Building the Kantorovich potential of six electrons on 11 sites of a triangular lattice

A finite lattice model has six electrons, at most one per site. Along two unit vectors at 60°, the sites are A (2,0), B (3,0), C (1,1), D (2,1), E (3,1), F (4,1), G (0,2), H (1,2), J (2,2), K (3,2), L (0,3):

    A B
   C D E F
  G H J K
   L

The Coulomb pair energy 36/r is rounded to w = 36, 21, 18, 14, 12, 10, 10 at squared distances r² = 1, 3, 4, 7, 9, 12, 13. The mean occupations are ρ = A 0.9, B 0.4, C 0.5, D 0.9, E 0.4, F 0.4, G 0.3, H 0.5, J 0.9, K 0.5, L 0.3. A plan is a mixture of configurations (lists of occupied sites) with these means, and V is the least mean repulsion of any plan. No quantum state with these occupations has less.

The pair energies are
   B  C  D  E  F  G  H  J  K  L
A 36 36 36 21 14 18 21 18 14 14
B    21 36 36 21 14 18 21 18 12
C       36 18 12 36 36 21 14 21
D          36 18 21 36 36 21 18
E             36 14 21 36 36 14
F                10 14 21 36 10
G                   36 18 12 36
H                      36 18 36
J                         36 21
K                            14

Given any potential u on the sites, call a configuration's repulsion minus its sum of u its net energy. If c is the lowest of the 462 net energies, averaging gives V ≥ c + Σ u_i ρ_i. Start from the potential of ρ less the one unit of charge nearest the site (its own first), rounded: u = A 119, B 121, C 128, D 155, E 137, F 86, G 94, H 136, J 134, K 106, L 83. The lowest is ADEGHK, with c = 361 − 119 − 155 − 137 − 94 − 136 − 106 = −386, so V ≥ −386 + 742.9 = 356.9.

If every lowest configuration has at most k electrons in a set S, but ρ(S) > k, raising u on S by δ gains δ(ρ(S) − k), until a fuller configuration ties. Each step scans many sets for an S with a large gain. It lists the configurations that are lowest, then one that ties with them soonest and its present net energy. A site written twice counts double, and is raised by 2δ.
1. S = ADJ has ρ = 2.7 but gets 2 from ADEGHK. ABDGJK has 3 there, at 355 − 119 − 121 − 155 − 94 − 134 − 106 = −374, so δ = 12. Now u = (131, 121, 128, 167, 137, 86, 94, 136, 146, 106, 83), c = −410, V ≥ 365.3.
2. S = BCDEFHJK has ρ = 4.5 but gets 4 from ABDGJK, ACDEJL, ADEGHK. ABDHJK has 5 there, at 401 − 131 − 121 − 167 − 136 − 146 − 106 = −406, so δ = 4. Now u = (131, 125, 132, 171, 141, 90, 94, 140, 150, 110, 83), c = −426, V ≥ 367.3.
3. S = ACFGHJ has ρ = 3.5 but gets 3 from ABDGJK, ABDHJK, ACDEJL, ADEGHK, BCDFJL. ABDFHJ has 4 there, at 382 − 131 − 125 − 171 − 90 − 140 − 150 = −425, so δ = 1. Now u = (132, 125, 133, 171, 141, 91, 95, 141, 151, 110, 83), c = −429, V ≥ 367.8.
4. S = EFJK has ρ = 2.2 but gets 2 from ABDFHJ, ABDGJK, ABDHJK, ACDEJL, ACDFJL, ADEGHK, BCDFHJ, BCDFJL. ACEFHJ has 3 there, at 361 − 132 − 133 − 141 − 91 − 141 − 151 = −428, so δ = 1. Now u = (132, 125, 133, 171, 142, 92, 95, 141, 152, 111, 83), c = −431, V ≥ 368.
5. S = CDEFJKK has ρ = 4.1 but gets at most 4 from ABDFHJ, ABDGJK, ABDHJK, ACDEJL, ACDFJL, ACEFHJ, ADEFGJ, ADEGHK, BCDFHJ, BCDFJL. ACDEHK has 5 there, at 400 − 132 − 133 − 171 − 142 − 141 − 111 = −430, so δ = 1. Now u = (132, 125, 134, 172, 143, 93, 95, 141, 153, 113, 83), c = −435, V ≥ 368.1.

The lowest configurations can now be mixed into ρ, and such a plan attains the bound:
probability | configuration | repulsion | sum of u
0.2 | ABDHJK | 401 | 836
0.2 | ACDFJL | 332 | 767
0.1 | ABDGJK | 355 | 790
0.1 | ACDEJL | 382 | 817
0.1 | ACEFHJ | 361 | 796
0.1 | ADEGHK | 361 | 796
0.1 | ADEGJK | 373 | 808
0.1 | BCDFHJ | 383 | 818
Hence V = 0.2·401 + 0.2·332 + 0.1·355 + 0.1·382 + 0.1·361 + 0.1·361 + 0.1·373 + 0.1·383 = 368.1, which is 42.24 below the mean field, Σ_{i<j} w_ij ρ_i ρ_j = 410.34. Relative to that 42.24, the gap was 27% initially, 6.6% after step 1, 0.71% after step 3 and 0.24% after step 4.